The saturation field of a spin-½ Heisenberg strip with three sites, one square and one hexagon per cell

Each cell n ∈ ℤ has spins aₙ, bₙ and cₙ of length ½ (ħ = 1), and

H = H₀ − h Sᶻ_total, with H₀ = Σₙ [−aₙ·bₙ − bₙ·cₙ + aₙ·bₙ₊₁ + bₙ·cₙ₊₁ + cₙ·aₙ₊₂].

Bracket h_sat, the least h at which the polarized state is a ground state.

Bounds are rounded outwards (lower ones down, upper ones up), but values after ≈ are rounded to the nearest.

The polarized state has ⟨H₀⟩ = −2 × 1/4 + 3 × 1/4 = 0.25 per cell. A magnon (one spin lowered by a step) of momentum k costs an eigenvalue of h + T, where the Hermitian matrix T has

T_aa = −0.5, T_bb = 0, T_cc = −0.5, T_ab = −0.5 + 0.5 e^(ik), T_ac = 0.5 e^(−2ik), T_bc = −0.5 + 0.5 e^(ik).

With u = cos k, det(h + T) = h³ − h² + uh − h + 2u⁴ − 2u³ − 1.5u² + u + 0.5. This is h²(h − 1) at k = 0 and (h − 1)(h² − 2) at k = π. Over all k, the largest root in h occurs at k ≈ 0.727π. Below it a magnon lowers the energy, so h_sat ≥ h₁ ≈ 1.85426.

For each spin let ν = ½ − Sᶻ and β = S⁺. Then, summing the quadratic form over sites, H = const + β†(h + T)β + V, with

V = Σₙ [−ν(aₙ)ν(bₙ) − ν(bₙ)ν(cₙ) + ν(aₙ)ν(bₙ₊₁) + ν(bₙ)ν(cₙ₊₁) + ν(cₙ)ν(aₙ₊₂)].

Magnons attract through ν(aₙ)ν(bₙ) and ν(bₙ)ν(cₙ), so h₁ might not suffice.

From above, H is the sum of the translates of

K = −(1/2) (a₂·b₂ + a₃·b₃ + b₁·c₁ + b₂·c₂) + a₂·b₃ + b₁·c₂ + c₁·a₃ − h[(1/2) (aᶻ₂ + aᶻ₃ + cᶻ₁ + cᶻ₂) + (1/3) (bᶻ₁ + bᶻ₂ + bᶻ₃)],

whose polarized state lies below all its states with 1, 2, 3 and 4 magnons beyond h ≈ 2.1861, 2.142, 2.045 and 1.555 respectively (no larger number needs more than the highest of these), so h_sat ≤ 2.187. Adding to K the best terms that cancel between translates gives 1.85427.

So 1.85426 ≤ h_sat ≤ 1.85427, which is within 0.00001 of h₁. The upper bound comes from K with the best terms added, by a separate certificate that is not printed.

With coupling g on aₙ·bₙ₊₁ + bₙ·cₙ₊₁ + cₙ·aₙ₊₂, the cluster b₁…a₄ confirms each h₁ as h_sat to 0.00001:

g | h₁ | reached at
0.25 | 0.4197 | k ≈ 0.698π
0.5 | 0.8847 | k ≈ 0.713π
1.5 | 2.8406 | k ≈ 0.734π
2 | 3.8329 | k ≈ 0.737π
3 | 5.8244 | k ≈ 0.741π